Bazley's projection for a perturbed oscillator on the line

(a) A particle on the line has H = −d²/dx² + V with V = V₀ + P, V₀ = 4x² and P = 1/(x² + 1) (ħ²/2m = 1). E₀ is its lowest energy. Bound E₀ from below using only matrix elements of 1/P.
(b) As in (a), with P = 1/(x² + 4).

Bounds are rounded outwards (lower ones down, upper ones up). Gaps and percentages come from the rounded numbers as printed.

(a) The ground state has no node, so work among even states. By symmetry all formulas are written for x > 0.

With V₀ alone the levels are eₙ = 2(4n + 1), so E₀ ≥ 2. As P > 0, Cauchy–Schwarz gives P ≥ Σ|φᵢ⟩(M⁻¹)ᵢⱼ⟨φⱼ| over the first few eigenfunctions, with Mᵢⱼ = (φᵢ, φⱼ/P). This leaves all other levels unmoved. Here 1/P = x² + 1. In units of ‖φ₀‖², integrals are averages over e^(−2x²), with ⟨xⁿ⁺²⟩/⟨xⁿ⟩ = (n + 1)/4.

Start with φ₀ = e^(−x²):
  M₀₀ = ⟨1 + x²⟩ = 1 + 1/4 = 5/4
The lowest level moves to 2 + 4/5 = 14/5, which is under e₁ = 10 and so bounds E₀.

Add φ₁ = (1 − 4x²)e^(−x²), of energy 10 and squared norm 2:
  M₀₁ = ⟨1 − 3x² − 4x⁴⟩ = 1 − 3/4 − 3/4 = −1/2
  M₁₁ = ⟨1 − 7x² + 8x⁴ + 16x⁶⟩ = 1 − 7/4 + 3/2 + 15/4 = 9/2
On this span the operator is diag(e) + M⁻¹diag(‖φ‖²) = [[122/43, 8/43], [4/43, 450/43]]. Its characteristic equation 43E² − 572E + 1276 = 0 has no root below 2.8349, which is under e₂ = 18 and so bounds E₀.

Add φ₂ = (1 − 8x² + 16x⁴/3)e^(−x²), of energy 18 and squared norm 8/3:
  M₀₂ = ⟨1 − 7x² − 8x⁴/3 + 16x⁶/3⟩ = 1 − 7/4 − 1/2 + 5/4 = 0
  M₁₂ = ⟨1 − 11x² + 76x⁴/3 + 16x⁶ − 64x⁸/3⟩ = 1 − 11/4 + 19/4 + 15/4 − 35/4 = −2
  M₂₂ = ⟨1 − 15x² + 176x⁴/3 − 32x⁶/3 − 512x⁸/9 + 256x¹⁰/9⟩ = 1 − 15/4 + 11 − 5/2 − 70/3 + 105/4 = 26/3
On this span the operator is diag(e) + M⁻¹diag(‖φ‖²) = [[1418/499, 104/499, 32/499], [52/499, 5250/499, 80/499], [12/499, 60/499, 9154/499]]. Its characteristic equation 499E³ − 15822E² + 137220E − 273448 = 0 has no root below 2.83876, which is under e₃ = 26 and so bounds E₀.

Upper bound. Take ψ = (1 + x²)φ with φ = e^(−3x²/2), where the prefactor cancels the denominator of P. Averaging over the normalized φ², ⟨xⁿ⁺²⟩/⟨xⁿ⟩ = (n + 1)/6, so ⟨x²⟩ = 1/6, ⟨x⁴⟩ = 1/12 and ⟨x⁶⟩ = 5/72. Then
  norm = ⟨x⁴ + 2x² + 1⟩ = 1/12 + 1/3 + 1 = 17/12
  kinetic = ⟨9x⁶ + 6x⁴ + x²⟩ = 5/8 + 1/2 + 1/6 = 31/24
  potential = ⟨4x⁶ + 8x⁴ + 5x² + 1⟩ = 5/18 + 2/3 + 5/6 + 1 = 25/9
and E₀ ≤ (31/24 + 25/9)/(17/12) = 293/102 < 2.87255.

So 2.83876 ≤ E₀ ≤ 2.87255, a gap of 4.0% of the shift that P causes (0.840). Numerically (uncertified) E₀ ≈ 2.839624. On the same scale the lower bounds 2.00000, 2.80000, 2.83490 and 2.83876 miss it by 100%, 4.7%, 0.56% and 0.10%, and the upper by 3.9%.

(b) With V₀ alone the levels are eₙ = 2(4n + 1), so E₀ ≥ 2. Here 1/P = x² + 4.

Start with φ₀ = e^(−x²):
  M₀₀ = ⟨4 + x²⟩ = 4 + 1/4 = 17/4
The lowest level moves to 2 + 4/17 = 38/17, which is under e₁ = 10 and so bounds E₀.

Add φ₁ = (1 − 4x²)e^(−x²), of energy 10 and squared norm 2:
  M₀₁ = ⟨4 − 15x² − 4x⁴⟩ = 4 − 15/4 − 3/4 = −1/2
  M₁₁ = ⟨4 − 31x² + 56x⁴ + 16x⁶⟩ = 4 − 31/4 + 21/2 + 15/4 = 21/2
On this span the operator is diag(e) + M⁻¹diag(‖φ‖²) = [[794/355, 8/355], [4/355, 3618/355]]. Its characteristic equation 355E² − 4412E + 8092 = 0 has no root below 2.23658, which is under e₂ = 18 and so bounds E₀.

Add φ₂ = (1 − 8x² + 16x⁴/3)e^(−x²), of energy 18 and squared norm 8/3:
  M₀₂ = ⟨4 − 31x² + 40x⁴/3 + 16x⁶/3⟩ = 4 − 31/4 + 5/2 + 5/4 = 0
  M₁₂ = ⟨4 − 47x² + 412x⁴/3 − 48x⁶ − 64x⁸/3⟩ = 4 − 47/4 + 103/4 − 45/4 − 35/4 = −2
  M₂₂ = ⟨4 − 63x² + 848x⁴/3 − 800x⁶/3 + 256x⁸/9 + 256x¹⁰/9⟩ = 4 − 63/4 + 53 − 125/2 + 35/3 + 105/4 = 50/3
On this span the operator is diag(e) + M⁻¹diag(‖φ‖²) = [[19394/8671, 200/8671, 32/8671], [100/8671, 88410/8671, 272/8671], [12/8671, 204/8671, 157498/8671]]. Its characteristic equation 8671E³ − 265302E² + 2155860E − 3591688 = 0 has no root below 2.23661, which is under e₃ = 26 and so bounds E₀.

Upper bound. Take ψ = (4 + x²)φ with φ = e^(−6x²/5), where the prefactor cancels the denominator of P. Averaging over the normalized φ², ⟨xⁿ⁺²⟩/⟨xⁿ⟩ = 5(n + 1)/24, so ⟨x²⟩ = 5/24, ⟨x⁴⟩ = 25/192 and ⟨x⁶⟩ = 625/4608. Then
  norm = ⟨x⁴ + 8x² + 16⟩ = 25/192 + 5/3 + 16 = 1139/64
  kinetic = ⟨144x⁶/25 + 912x⁴/25 + 1444x²/25⟩ = 25/32 + 19/4 + 361/30 = 8431/480
  potential = ⟨4x⁶ + 32x⁴ + 65x² + 4⟩ = 625/1152 + 25/6 + 325/24 + 4 = 25633/1152
and E₀ ≤ (8431/480 + 25633/1152)/(1139/64) < 2.23722.

So 2.23661 ≤ E₀ ≤ 2.23722, a gap of 0.26% of the shift that P causes (0.237). Numerically (uncertified) E₀ ≈ 2.236619. On the same scale the lower bounds 2.00000, 2.23529, 2.23658 and 2.23661 miss it by 100%, 0.56%, 0.016% and 0.0038%, and the upper by 0.25%.